Gap of an XYZ ferromagnet at its factorizing field on the square–octagon lattice

Spins ½ sit on the square–octagon lattice (each site has 2 square bonds and 1 linking bond). H sums a term h over the bonds: P + (1/2)Q on square bonds and 2P + 2Q on linking bonds, where P projects on 3|↑↑⟩ − 4|↓↓⟩ and Q on the singlet. Bound the least nonzero level Δ in the limit of large tori.

All bounds are rounded outwards (lower ones down, upper ones up). The percentage width comes from the printed bounds.

In Pauli matrices, h = 3/8 − (73/200)XX′ + (23/200)YY′ + (1/8)ZZ′ − (7/100)(Z + Z′) on square bonds and h = 1 − (49/50)XX′ − (1/50)YY′ − (7/50)(Z + Z′) on linking bonds. The two uniform products of |↑⟩ ± (√3/2)|↓⟩ have zero energy, and overlap by 1/7 per site.

Upper bounds. Call one ground state's spin 0 and the orthogonal spin 1. Then h on square bonds gives 01 the energy 73/100 and 11 the energy 1/25, with amplitude 23/100 for 01 ↔ 10 and −2√3/25 for 01 ↔ 11; h on linking bonds gives 01 the energy 49/25 and 11 the energy 2/25, with amplitude −1/25 for 01 ↔ 10 and −4√3/25 for 01 ↔ 11. Waves of a few flips become orthogonal to both ground states on large tori. One flip spread evenly over all sites costs 2 × 24/25 + 1 × 48/25 = 96/25. The normalized uniform waves of one flip, two on square bonds and two on linking bonds have the matrix [[96/25,−4√3/25,−4√6/25], [−4√3/25,271/50,0], [−4√6/25,0,3]], whose lowest level gives Δ ≤ 2.85. The best one-flip Bloch wave found gives Δ ≤ 2.93. Bloch waves of all configurations within 1, 2 moves of one flip (10, 32 per cell, 0.03 s) give 2.57, 2.54, and 50.1% of the best one's weight is on single flips. Allowing up to 5 moves gains nothing in the first 3 digits.

Lower bounds come from H² ≥ γH. In H², products of disjoint bonds are ≥ 0, and adjacent ones obey {h,h′} ≥ −c(h + h′), with c set by the worse parity sector of three spins:
linking then square, on ↑↑↑, ↓↓↑, ↓↑↓, ↑↓↓: h + h′ = [[108,−96,0,−48], [−96,153,−25,0], [0,−25,125,−100], [−48,0,−100,164]]/100, {h,h′} = [[1296,−1464,1800,−2064], [−1464,1600,−1425,1777], [1800,−1425,1250,−2225], [−2064,1777,−2225,3200]]/2500, c = 0.2316 ≤ 0.232
square then square, on ↓↑↑, ↑↓↑, ↑↑↓, ↓↓↓: h + h′ = [[61,−25,0,−48], [−25,50,−25,0], [0,−25,61,−48], [−48,0,−48,128]]/100, {h,h′} = [[1800,−1525,2929,−4272], [−1525,1250,−1525,2400], [2929,−1525,1800,−4272], [−4272,2400,−4272,8192]]/10000, c = 0.1851 ≤ 0.186
Also (1/2)h ≤ h² ≤ h on square bonds and h² = 2h on linking bonds. So the weakest bonds, the square ones, are left with γ = 1/2 − 2 × 0.232 − 2 × 0.186 ≈ −0.34, which proves nothing.

Knabe's argument squares the star of bonds at each site, which counts each adjacent pair once and each h² twice. The star of 3 has gap ≥ 0.672. Then the weakest bonds, the linking ones, are left with γ = 0.672 + 0.672 − 2 ≈ −0.66, which proves nothing.
The squares of bonds have gap 1. Square each instead, correct the count of h², and pay c for the adjacent pairs left over. Then the weakest bonds, the square ones, are left with γ = 1 × 1 − 2 × 0.232, and Δ ≥ 0.536.

A semidefinite program instead splits H² − γH, sharing out its nearby products and each P and Q among clusters so that every cluster's operator is ≥ 0:
clusters added | shapes so far | unknown weights | Δ ≥ | seconds
three connected sites | 2 | 6 | 0.120 | 0.01
a site with its neighbours and all their mutual bonds | 3 | 12 | 0.542 | 0.02
loops of 4 and 8 sites | 5 | 26 | 1.71 | 0.5
all connected sets of 4 | 8 | 47 | 1.71 | 0.6
all connected sets of 5 | 15 | 133 | 1.81 | 0.8
Without the products of disjoint bonds, the last row would give 0.580.

So 1.81 ≤ Δ ≤ 2.54, a width of 29% of the upper bound.